Torsional levels of 3-methylbenzaldehyde

Let φ be the C(on the substituted side)–C–C–O dihedral angle of 3-methylbenzaldehyde (SMILES Cc1cccc(C=O)c1). In cm⁻¹, on 2π-periodic functions,

H = −(d/dφ)F(d/dφ) + V, F = 1.68 + 0.09 cos φ + 0.13 cos 2φ,
V = 1388 − 10 cos φ − 1420 cos 2φ − 6 cos 3φ + 48 cos 4φ.

V was fitted to MP2/def2-TZVP energies along a relaxed scan (rms error 6 cm⁻¹), and F to the inverse reduced moment of inertia; the rounded numbers define H. Let E₀ < E₁ < … be the levels whose states are even in φ. Bound the ground level E₀ and the spacings above it, and find what they prove about the shape of 3-methylbenzaldehyde. All claims are about this model, not about experiment.

Bounds, including derived ones, the tabulated min U and any figure marked "at least", are rounded outwards (lower ones down, upper ones up). Percentages come from the printed numbers.

Between 0° and 180°, V peaks at 90° (2856.0). The well at 0° has V = 0.000 and V″ = 4976.00, so its harmonic quantum is √(2·1.90000·4976.00) = 137.509 and its harmonic ground level 68.755. The well at 180° has V = 32.000 and V″ = 4848.00, so its harmonic quantum is √(2·1.72000·4848.00) = 129.140 and its harmonic ground level 96.570.

For any S(φ), Barta's inequality with exp S gives E₀ ≥ min U, where U = V − (FS′)′ − FS′². A cosine series S makes U a polynomial in cos φ, whose minimum is checked by Sturm's theorem.

S = 9 cos φ gives U ≈ 1322.6 + 2.7 cos φ − 1356.4 cos 2φ − 2.4 cos 3φ + 50.6 cos 4φ, with the minima 17.1 at 0° and 16.5 at 180°.

S = 7.59 cos φ + 7.02 cos 2φ gives a U with the minima 67.24 at 7° and 67.24 at 180°.

S = 22.295 cos φ + 7.12507 cos 2φ − 1.652485 cos 3φ gives a U with the minima 68.25354 at 0°, 68.25354 at 12° and 68.25355 at 180°.

cosines in S | best min U found | distance to the upper bound 68.262293, relative to the zero-point energy 68.3 | time
1 | 16.5 | 76% | 60 ms
2 | 67.2 | 1.6% | 100 ms
3 | 68.2535 | 0.013% | 200 ms
4 | 68.26218 | 0.00017% | 300 ms

Excited levels need another argument. Keep cos mφ for m ≤ M. Within the omitted waves H ≥ 1.54m², and only the first 4 of them couple back, so a finite matrix bounds every level from below. That floor passes E₁ only from m ≈ √(96.19/1.54) = 7.9. The upper ends are Ritz values, and the results after this table use M = 36. Rows that would repeat the one above are left out.

M | E₀ | E₁ | time
6 | [−291, 120] | [−265, 159] | 8 ms
12 | [−105, 71] | [−63, 99] | 20 ms
18 | [68.16, 68.28] | [96.00, 96.21] | 20 ms
24 | [68.262266, 68.262306] | [96.185593, 96.185670] | 20 ms
30 | [68.262292, 68.262293] | [96.185644, 96.185645] | 30 ms

In this table Barta's bound with 4 cosines is passed at M = 24. The lowest harmonic level, 68.755, is too high by at least 0.49.

With E₁ in [96.185644, 96.185645], the spacing E₁ − E₀ is 27.923 to 27.924. The same truncation works in the other sector, where the bounds are subtracted before rounding. Among sin mφ, the lowest level is 136.12 to 136.13 above E₀. E₀ is about 2787.7 below the lowest peak, at 90°.

Which levels belong to the well at 180°? A Ritz vector's residual, over the certified distance to the neighbouring levels, bounds the error in any probability (Davis–Kahan), here by 6×10⁻⁷. The weights from 90° to 180°, with its symmetric images, are:

level | energy | weight
E₀ | [68.262292, 68.262293] | ≤ 0.001
E₁ | [96.185644, 96.185645] | ≥ 0.999

So E₁ is the first of these levels to lie mostly in that range, and it is below the well's rim, 2856.0. That conformer of 3-methylbenzaldehyde is 27.923 to 27.924 cm⁻¹ above the ground level. Against the well at 0°, the minima alone would say 32.00, and the harmonic levels 27.82.

Gaps and ratios use the printed bounds unless stated. Intermediate decimals and uncertified values are each rounded from full precision.